Weighted clusters for a compass-type model on the J₁–J₂ triangular lattice, K = (1, 1)

Spins 1/2 with Pauli matrices σ = (X, Y, Z) sit on the infinite J₁–J₂ triangular lattice. Its 2D cell has one site (A), and A(1,0) is A shifted by (1,0) cells. Each cell's six bonds form two symmetry classes:
class 1, K₁ = 1: x-bonds A–A(1,0), A–A(0,1), A–A(1,−1) (first neighbours, making a connected net)
class 2, K₂ = 1: y-bonds A–A(1,1), A–A(2,−1), A–A(1,−2) (second neighbours, making separate nets)
H = Σ K σᵞᵢσᵞⱼ counts each bond once. Here γ is the bond's own axis. Bound the ground-state energy per site, e.

Bounds are rounded outwards (lower ones down, upper ones up). Unless stated otherwise, gaps and percentages come from the printed numbers.

Let k₁, k₂ be the means of ⟨σᵞσᵞ⟩ over each class. Then e = 3k₁ + 3k₂. A site's half of its bonds splits by axis into anticommuting sums, with norms (3, 3) at A. Their squares add, so e ≥ −√(3² + 3²) ≥ −4.2427.

Any state bounds e from above. These repeat a unit along the given cell vectors, perhaps with commuting or disjoint gates on top, so that interval arithmetic can evaluate them on the infinite lattice.
optimized unit | repeated by | e ≤
nine unentangled spins | (3,0) (0,3) | −1.4 + 10⁻⁶
nine spins with 54 commuting gates exp(−iθSᶻSᶻ), one a bond, in local axes | (3,0) (0,3) | −1.5058
one 16-site and one 2-site cluster | (3,0) (3,−6) | −1.4603
one 16-site and one 2-site cluster joined by four 4-site gates | (3,0) (3,−6) | −1.4790

For Anderson's cluster bound, spread one cell's total couplings, 3 for k₁ and 3 for k₂, over the matching terms in a cluster, to make an operator W. Averaged over its symmetry copies, ⟨W⟩ = e in the ground state, so e ≥ λ for its lowest eigenvalue λ. The weights can be tuned, and other terms added with weights that cancel over equivalent places, since neither changes that average. These are six of 50 clusters tried with tuned weights, each the best trade-off of bound and simplicity in its size range, except II, picked as a weaker contrast:
I, A with four of its twelve neighbours: A, A(−1,0), A(0,−1), A(−1,1), A(1,0)
II, a class-2 triangle with three of its 22 neighbours: A, A(1,1), A(−1,2), A(1,0), A(−1,1), A(0,2)
III, A with six of its twelve neighbours: A, A(1,0), A(−1,0), A(0,1), A(0,−1), A(1,−1), A(−1,1)
IV, a class-1 triangle with six of its 18 neighbours: A, A(1,0), A(0,1), A(1,1), A(1,−1), A(2,0), A(2,−1), A(−1,0), A(−1,2)
V, a tetrahedron with seven of its 20 neighbours: A, A(1,0), A(0,1), A(1,1), A(−1,2), A(−1,1), A(0,2), A(2,0), A(1,−1), A(0,−1), A(2,1)
VI, a tetrahedron with ten of its 20 neighbours: A, A(1,0), A(0,1), A(1,1), A(2,−1), A(−1,2), A(2,0), A(1,−1), A(−1,1), A(0,2), A(−1,0), A(0,−1), A(2,1), A(1,2)

The table has certified lower bounds on e, with the number of free weights in brackets. The gap is from a row's best bound to the best trial state's energy, relative to that energy's magnitude, 1.5058.
cluster | sites | bonds by class | equal weights | tuned weights | added pair terms | added four-site terms | gap | seconds
I | 5 | 6+3 | −2.5189 | −1.8622 (4) | −1.8617 (12) | −1.8614 (21) | 24% | <0.1
II | 6 | 6+6 | −3.3014 | none free | none free | none free | 119% | 0.1
III | 7 | 12+6 | −2.0287 | −1.7948 (1) | −1.7948 (3) | −1.7948 (6) | 19% | 0.3
IV | 9 | 14+10 | −2.2990 | −1.7664 (11) | −1.7638 (45) | not run | 17% | 1
V | 11 | 20+13 | −2.0144 | −1.7389 (17) | −1.7184 (75) | not run | 14% | 5
VI | 14 | 29+19 | −1.9906 | −1.6924 (13) | −1.6749 (66) | not run | 11% | 33
On VI, tuned weights close 62% of the gap from −1.9906 and added pair terms 3.6%. The 5 sites of I beat the 6 of II by 1.44.

Number the sites of VI from 1 to 14. Each row's terms share its weight evenly.
for | terms | equal weight | mean in a ground state of that W | tuned weight
k₁ | 1–2, 1–3, 2–4, 3–4 | 12/29 | −0.065 | 0.699
k₁ | 1–8, 1–9, 4–7, 4–10 | 12/29 | −0.119 | 0.501
k₁ | 1–11, 1–12, 4–13, 4–14 | 12/29 | −0.077 | 0.362
k₁ | 2–3 | 3/29 | −0.669 | 0.21
k₁ | 2–5, 3–6 | 6/29 | 0.103 | 0.206
k₁ | 2–7, 2–8, 3–9, 3–10 | 12/29 | −0.623 | 0.509
k₁ | 5–7, 5–8, 6–9, 6–10 | 12/29 | −0.276 | 0.219
k₁ | 7–13, 8–12, 9–11, 10–14 | 12/29 | −0.624 | 0.237
k₁ | 11–12, 13–14 | 6/29 | −0.708 | 0.057
k₂ | 1–4 | 3/19 | 0.875 | 0.305
k₂ | 1–5, 1–6, 4–5, 4–6 | 12/19 | −0.893 | 0.58
k₂ | 2–9, 2–10, 3–7, 3–8 | 12/19 | −0.065 | 0.958
k₂ | 2–12, 2–13, 3–11, 3–14 | 12/19 | −0.331 | 0.485
k₂ | 7–8, 9–10 | 6/19 | −0.518 | 0.238
k₂ | 7–14, 8–11, 9–12, 10–13 | 12/19 | −0.347 | 0.434
Equal weights let k₂ be −0.893 on 1–5 but 0.875 on the equivalent 1–4. Tuning gives these two terms the weights 0.15 and 0.31, and both means become −0.272 in a mixture of the tuned W's lowest states. With these rounded weights, interval Cholesky factorization proves W ≥ −1.6925, so e ≥ −1.6925. The table's −1.6924 comes from a separate certificate, with the weights tuned to seven decimals.

That optimum still tells apart operators that the lattice makes equivalent. Added terms equalize the sets (a) and (b) in turn, each the best of up to four tried, using six of the 53 further free weights.
set | added terms | mean just before its turn | weight
(a) | Z₁Z₄ | 0.430 | 0.025
(a) | Z₁Z₅, Z₄Z₅, Z₁Z₆, Z₄Z₆ | 0.396 | 0.031
(a) | Z₃Z₇, Z₃Z₈, Z₂Z₉, Z₂Z₁₀ | 0.406 | 0.059
(a) | Z₂Z₁₃, Z₃Z₁₄, Z₃Z₁₁, Z₂Z₁₂ | 0.234 | −0.103
(a) | Z₇Z₈, Z₉Z₁₀ | 0.341 | −0.005
(a) | Z₉Z₁₂, Z₁₀Z₁₃, Z₈Z₁₁, Z₇Z₁₄ | 0.358 | −0.007
(b) | X₅X₆ | 0.246 | −0.006
(b) | X₈X₁₄, X₉X₁₃, X₇X₁₁, X₁₀X₁₂ | 0.375 | 0.006
The 15 earlier weights are now 0.666, 0.492, 0.344, 0.209, 0.234, 0.503, 0.243, 0.251, 0.058, 0.31, 0.596, 1.013, 0.431, 0.256, 0.394. With this rounding, W ≥ −1.6808, so e ≥ −1.6808, a gain of 0.0117. With unrounded weights, the two steps bring 97% and 3% of the gain. The table's −1.6749 comes from a separate certificate, with all 66 free weights tuned to seven decimals.

The best lower bound is the table's entry for VI with added pair terms, whose certificate isn't printed. So −1.6749 ≤ e ≤ −1.5058, which is 0.1058 to 0.2749 below the unentangled state's −1.4. Diagonalizing 15 sites with periods (4,−3) (1,3) gives an uncertified −1.4533, which the upper bound rules out for the infinite lattice.
uncertified mean | optimum of cluster VI | best trial state | difference × coefficient in e
k₁ | −0.2845 | −0.2850 | −0.0015
k₂ | −0.2738 | −0.2170 | 0.1704
The last column adds up to 0.1689, which differs from cluster VI's gap of 0.1691 owing to rounding.

Retuning cluster V, without added terms, at other values of K₂ gives these bounds, beside its uncertified means:
K₂ | e ≥ | k₁ | k₂
0.25 | −1.1541 | −0.33 | −0.22
0.5 | −1.3336 | −0.32 | −0.25
0.75 | −1.5301 | −0.31 | −0.27
1.25 | −1.9570 | −0.28 | −0.30
1.5 | −2.1831 | −0.27 | −0.31
2 | −2.6535 | −0.25 | −0.32
Used as a trial state at another K₂, the original ground state has energy e + (3k₂)(K₂ − 1), which can't be below that row's bound. Since e ≤ −1.5058, K₂ = 2 gives k₂ ≥ (−2.6535 + 1.5058)/3 ≥ −0.383 and K₂ = 0.25 gives k₂ ≤ (−1.1541 + 1.5058)/(−2.25) ≤ −0.156.